CO¹³⁺ at a bond length of 1, lowest π state: a short moment bootstrap, with its complete proof

An electron moves around two fixed nuclei on the z axis: A, of charge 8, at z = −0.5, and B, of charge 6, at z = 0.5. Its distances are a from A and b from B. E is the lowest level with angular momentum 1 about the z axis. In atomic units, without the constant Coulomb energy between A and B,
  H = −∇²/2 + V, with V = −8/a − 6/b.
A large variational calculation gives a computed E, which guides the searches but is not used in the proofs. The task is to bound E from both sides without a basis set, by a proof that can be checked by hand.

The configurations are |a − b| ≤ 1 ≤ a + b. Let c = (a² + b² − 1)/(2ab), the cosine of the angle between the directions to A and B. The lowest state is unique and has no nodes beyond those that its symmetry forces, so it is χ times a function of a and b, where χ = x + iy. As ∇²χ = 0, ∇²(χf) = χΔf, where Δf = ∇²f + 2∇χ·∇f/χ. Then
  |∇a|² = 1, |∇b|² = 1, ∇a·∇b = c, Δa = 4/a, Δb = 4/b.

Let ψ be the lowest state, ⟨X⟩ the mean of X with weight |ψ|², and g = ∇ ln(ψ/χ). For any function f, ⟨f(H − E)⟩ = 0, which after integrating by parts reads
  ⟨f|g|²/2 + f(V − E) − Δf/4⟩ = 0.
For any vector field Y, integrating by parts gives
  ⟨Y·g + div Y/2⟩ = 0,
where div includes the weight |χ|², so that div(h∇v) = ∇h·∇v + hΔv. Here Y and ∇f must stay bounded near the charges, have no jumps, and grow at most like a power, so that no boundary term is left. The bootstrap keeps a few of these identities, forgets that they come from a wave function, and allows any probability distribution of the configuration and of g that satisfies them. The bound is the lowest energy of any allowed distribution. An identity that this distribution already satisfies can't improve it alone. One that it violates may not either, if other distributions tie with it. To prove a bound, add the identities with multipliers, so that f and Y become sums. Completing the square in g gives
  ⟨f(V − E) − Δf/4 + div Y/2 − |Y|²/(2f)⟩ ≤ 0, provided that f ≥ 0.
So if the function in these brackets is nowhere negative with E₀ in place of E, then (E − E₀)⟨f⟩ ≥ 0, and E ≥ E₀. “Proved” means that this was verified rigorously for all configurations by Bernstein subdivision. Proved bounds are rounded outwards, the window comes from the printed bounds, and its percentage is rounded up. Limits are for ε → 0⁺, and a vanishing probability can still add to a mean that is large there. The distributions are rounded, so they meet even the kept identities only to within about 3% of their terms.

Each round scans a list of 8 simple identities for single additions, taking each f with its matching Y. It also looks for groups, by adding all the identities up to some degree and, if they gain, dropping the least useful in turn. It sets aside additions that gain too little, are numerically doubtful, or would bring more than 6 new identities or 10 in all. Of the rest it keeps the one with the largest estimate of ln(old gap/new gap)/(n + 1), even if another has a better bound. Here n is the number of identities added, and the gap is to the computed E. Any other additions shown are picked afterwards, and only if their bounds are worse and don't nearly tie. The tests on the distributions also come afterwards, and play no part in the choice.

Start with (1), (2) and (3):
  (1) f = 1: ⟨|g|²⟩/2 − 8⟨1/a⟩ − 6⟨1/b⟩ − E = 0.
  (2) Y = ∇a: ⟨∇a·g⟩ + 2⟨1/a⟩ = 0.
  (3) Y = ∇b: ⟨∇b·g⟩ + 2⟨1/b⟩ = 0.
With f = 1 and Y = 4∇a + 3∇b, E ≥ −24.5 is proved.
The allowed distribution with the lowest energy is about this one (computed), which no wave function has:
  probability 1 at a = 0.5, b = 1.5 (on the axis, on the side of A), with g = −4∇a − 3∇b
  probability 2.8ε at a = 1 + ε, b = ε (at B), with g = −4∇a − 3∇b
  probability 1.5ε at a = ε, b = 1 + ε (at A), with g = −4∇a − 3∇b

Round 1. Some of the candidate identities, tested on this distribution with E = −24.5:
  (4) Y = b∇a: ⟨b∇a·g⟩ + 2⟨b/a⟩ + ⟨c⟩/2 = 0.
    Here the left side is −10.5 + 9.0 + 0.5 ≈ −1.0.
  (5) f = a: ⟨a|g|²⟩/2 − ⟨1/a⟩ − 8 − 6⟨a/b⟩ − E⟨a⟩ = 0.
    Here the left side is 12.3 − 3.5 − 8.0 − 18.8 + 12.3 ≈ −5.7.
  (6) Y = b∇b: ⟨b∇b·g⟩ + 5/2 = 0.
    Here the left side is −10.5 + 2.5 ≈ −8.0.
  (7) Y = a∇a: ⟨a∇a·g⟩ + 5/2 = 0.
    Here the left side is −3.50 + 2.50 ≈ −1.00.
  (8) Y = a∇b: ⟨a∇b·g⟩ + 2⟨a/b⟩ + ⟨c⟩/2 = 0.
    Here the left side is −3.50 + 6.27 + 0.50 ≈ 3.27.
Adding identities to those kept so far would give (computed):
  (4), (5) and (6): E ≥ −14.7
  (5), (7) and (8): E ≥ −15.8
Keep (4), (5) and (6). Leaving one of them out would give, for example (computed):
  (4) and (5) alone: no gain (meaning under about 1% of what is left to gain)
  (5) and (6) alone: E ≥ −18.9
With none left out, the optimum is near f = 1 + 0.195a and Y = (0.67 + 3.61b)∇a + (3.95 − 2.74b)∇b.
The search goes on, and adds identities in one more round. A short proof is then sought for each round in turn, from the last back, and this is the latest round that gives one. The best bound proved along the way, by Bernstein subdivision, is E ≥ −14.56, with f = 1 and Y = (1.283 − 0.64a + 2.84b)∇a + (3.23 − 2.2b)∇b.

No short proof is found for E₀ = −14.8 or −15, so settle for E₀ = −15.4. Try larger and larger scales for the multipliers, rounding them to whole numbers one at a time and optimizing the rest again. The shortest proof found has f = 9 + 2a and Y = (5 + 34b)∇a + (36 − 25b)∇b. Then
  Δf = 8/a
  div Y = 20/a + 144/b − 125 + 136b/a + 34c
  |Y|² = (5 + 34b)² + (36 − 25b)² + 2c(36 − 25b)(5 + 34b)
  U = f(V − E₀) − Δf/4 + div Y/2 = −64/a + 18/b + 60.1 − 12a/b + 68b/a + 30.8a + 17c
No term of f is negative, so it remains to show that 2fU ≥ |Y|². Multiply by D = 5ab, which is positive:
  2DU = −85 + 180a − 640b − 35a² + 601ab + 765b² + 308a²b
  D|Y|² = −900 − 5495b + 900a² + 6605ab + 5150b² + 5495a²b − 7300ab² + 5495b³ − 4250a²b² + 8905ab³ − 4250b⁴
  N = D(2fU − |Y|²) = 135 + 1450a − 265b − 855a² − 2476ab + 1735b² − 70a³ − 1521a²b + 8830ab² − 5495b³ + 616a³b + 4250a²b² − 8905ab³ + 4250b⁴
Put a = v + w and b = 1 − v + w, with 0 ≤ v ≤ 1 and w ≥ 0. Then
  N = 360 − 4821v + 2619w + 24155v² − 17752vw + 1093w² − 35823v³ + 47059v²w − 8013vw² + 1145w³ + 16789v⁴ − 36042v³w + 17000v²w² + 2042vw³ + 211w⁴
    Its terms come closest to cancelling near v = 1, w = 0.2, so try simple squares, including some that are small there, and choose among them by linear programming:
    = 2w(1 − 5v)²(1 − v)(560 + 15v + 145w + 11vw) + (1 − 5w)²(229w + 2100v³)/5 + 340(1 − 6v)²(1 − v)² + 92v²(6 − 7v)² + 5w(1 − v³)(12 + 72v + 96v² + 17vw + 120v²w)/3 + (1 − v)⁴(48 + 4293w + 426vw + 3783w² + 512vw²)/3 + 4 + 3v + 11w/5 + 7v² + 109v³ + 11v²w + 25v⁴ + 26v²w²/3 + 2042vw³ + 211w⁴ + 7v⁴w + 18v⁵w + 88v⁵w²/3
In the final forms, every term is a product of squares and of factors that are nonnegative in the allowed ranges, so N ≥ 0 everywhere, and E ≥ −15.4.

For an upper bound, try ψ = χP exp(−S), with S = α(a + b) and P a polynomial. With the parameters optimized (computed), a constant polynomial gives −13.31.
For one more term in it, 13 candidates are tried. The best, and a few of those that do clearly worse, would give:
  a: −13.52
  ab: −13.34
  b⁴: −13.85
  b³: −13.86
Keep b³.

Take S = 7(a + b)/2 and P = 1 + 3b³. By the variational principle E ≤ ⟨WP² + |∇P|²/2⟩/⟨P²⟩, where ⟨X⟩ is now the mean of X with weight |χ|² exp(−2S). Here
  W = V + ΔS/2 − |∇S|²/2 = −1/a + 1/b − 49(1 + c)/4
  P² = 1 + 6b³ + 9b⁶
  |∇P|²/2 = 81b⁴/2
Put a = 0.5(λ + μ) and b = 0.5(λ − μ). The volume element times |χ|² is proportional to (1 − μ²)(λ² − 1)(λ² − μ²), with μ from −1 to 1 and λ from 1 to ∞. Every integrand is then a polynomial times exp(−kλ), and the integrals Aₙ of λⁿ exp(−kλ) obey Aₙ = A₀ + nAₙ₋₁/k. This gives ⟨1/a⟩ ≈ 1.688, ⟨1/b⟩ ≈ 1.688, ⟨c⟩ = −27/757, ⟨b³/a⟩ ≈ 0.9087, ⟨b²⟩ ≈ 0.5421, ⟨b³⟩ ≈ 0.4630, ⟨b⁴⟩ ≈ 0.4257, ⟨b³c⟩ ≈ 0.07908, ⟨b⁶/a⟩ ≈ 0.8461, ⟨b⁵⟩ ≈ 0.4168, ⟨b⁶⟩ ≈ 0.4313 and ⟨b⁶c⟩ ≈ 0.1641.
With the exact means, ⟨P²⟩ ≈ 7.6600 and ⟨WP² + |∇P|²/2⟩ ≈ −106.12, which proves E ≤ −13.85.

Together, −15.4 ≤ E ≤ −13.85, a window of 1.55. The continuum for this symmetry starts at 0, so the state is bound, and the window is at most 12% of its binding energy.